Diamagnetism and the Landau bound combined

(a) A particle in the plane has H = Π² + V, where Π = p − A and ħ = 2m = 1. The field curl A is B = 3r² + 2, and V = 3r⁶. Enclose its lowest energy E₀ over all angular momenta.
(b) As in (a), with B = 3r² + 8.

Bounds are rounded outwards (lower ones down, upper ones up). Gaps and percentages come from the rounded numbers as printed.

(a) As [Π₁, Π₂] = iB, Π² − B is a square. By the diamagnetic inequality also Π² ≥ div W − W² for any radial field W, with div W = W′ + W/r. Mixing them in shares θ and 1 − θ gives H ≥ U = V + θB + (1 − θ)(div W − W²).

θ = 1 has U = 3r⁶ + 3r² + 2, and so E₀ ≥ 2.

θ = 0 with W = r³ + 5r/3 has
  U = 3r⁶ + (−r⁶ − 10r⁴/3 + 11r²/9 + 10/3) = 2r⁶ − 10r⁴/3 + 11r²/9 + 10/3
  U − 19/6 = 2r⁶ − 10r⁴/3 + 11r²/9 + 1/6 = 2r²(r² − 7/8)² + (1/6)(r² − 1)² + 7r²/288 ≥ 0
so E₀ ≥ 19/6 > 3.166.

θ = 1/3 with W = r³ + 17r/8 has
  U = 3r⁶ + (1/3)(3r² + 2) + (2/3)(−r⁶ − 17r⁴/4 − 33r²/64 + 17/4) = 7r⁶/3 − 17r⁴/6 + 21r²/32 + 7/2
  U − 10/3 = 7r⁶/3 − 17r⁴/6 + 21r²/32 + 1/6 = (7/3)r²(r² − 3/4)² + (2/3)(r² − 1/2)² + r²/96 ≥ 0
so E₀ ≥ 10/3 > 3.333.

Upper bound. Take A azimuthal, of size 3r³/4 + r. Radial states see the potential 57r⁶/16 + 3r⁴/2 + r². Take ψ = (1 + 3r²/2)φ with φ = e^(−9r²/4), so that ψ′/φ = −27r³/4 − 3r/2. Averaging over the normalized φ², ⟨rⁿ⁺²⟩/⟨rⁿ⟩ = (n + 2)/9, so ⟨r²⟩ = 2/9, ⟨r⁴⟩ = 8/81, ⟨r⁶⟩ = 16/243, ⟨r⁸⟩ = 128/2187 and ⟨r¹⁰⟩ = 1280/19683. Then
  norm = ⟨9r⁴/4 + 3r² + 1⟩ = 2/9 + 2/3 + 1 = 17/9
  kinetic = ⟨729r⁶/16 + 81r⁴/4 + 9r²/4⟩ = 3 + 2 + 1/2 = 11/2
  potential = ⟨513r¹⁰/64 + 225r⁸/16 + 165r⁶/16 + 9r⁴/2 + r²⟩ = 380/729 + 200/243 + 55/81 + 4/9 + 2/9 = 1961/729
and E₀ ≤ (11/2 + 1961/729)/(17/9) = 11941/2754 < 4.336.

So 3.333 ≤ E₀ ≤ 4.336, a gap of 27% of ⟨Π²⟩ (3.75). Numerically (uncertified) E₀ ≈ 4.3122. On the same scale the lower bounds 2.000, 3.166 and 3.333 miss it by 62%, 31% and 26%, and the upper by 0.63%.

(b) θ = 1 has U = 3r⁶ + 3r² + 8, and so E₀ ≥ 8.

θ = 0 with W = r³ + 3r/2 has
  U = 3r⁶ + (−r⁶ − 3r⁴ + 7r²/4 + 3) = 2r⁶ − 3r⁴ + 7r²/4 + 3
  U − 3 = 2r⁶ − 3r⁴ + 7r²/4 = 2r²(r² − 3/4)² + 5r²/8 ≥ 0
so E₀ ≥ 3.

θ = 9/10 with W = 2r³ + 11r/2 has
  U = 3r⁶ + (9/10)(3r² + 8) + (1/10)(−4r⁶ − 22r⁴ − 89r²/4 + 11) = 13r⁶/5 − 11r⁴/5 + 19r²/40 + 83/10
  U − 83/10 = 13r⁶/5 − 11r⁴/5 + 19r²/40 = (13/5)r²(r² − 11/26)² + r²/104 ≥ 0
so E₀ ≥ 83/10 = 8.3.

Upper bound. Take A azimuthal, of size 3r³/4 + 4r. Radial states see the potential 57r⁶/16 + 6r⁴ + 16r². The state ψ = e^(−ar²/2) has ⟨rⁿ⁺²⟩/⟨rⁿ⟩ = (n + 2)/(2a), and kinetic energy a. So ⟨H⟩ = a + 171/(8a³) + 12/a² + 16/a, which has a minimum near a = 4.86, and a = 5 gives E₀ ≤ 5 + 171/1000 + 12/25 + 16/5 = 8851/1000 = 8.851.

So 8.300 ≤ E₀ ≤ 8.851, a gap of 6.3% of ⟨Π²⟩ (8.68). Numerically (uncertified) E₀ ≈ 8.8236. On the same scale the lower bounds 8.000, 3.000 and 8.300 miss it by 9.5%, 67% and 6.0%, and the upper by 0.32%.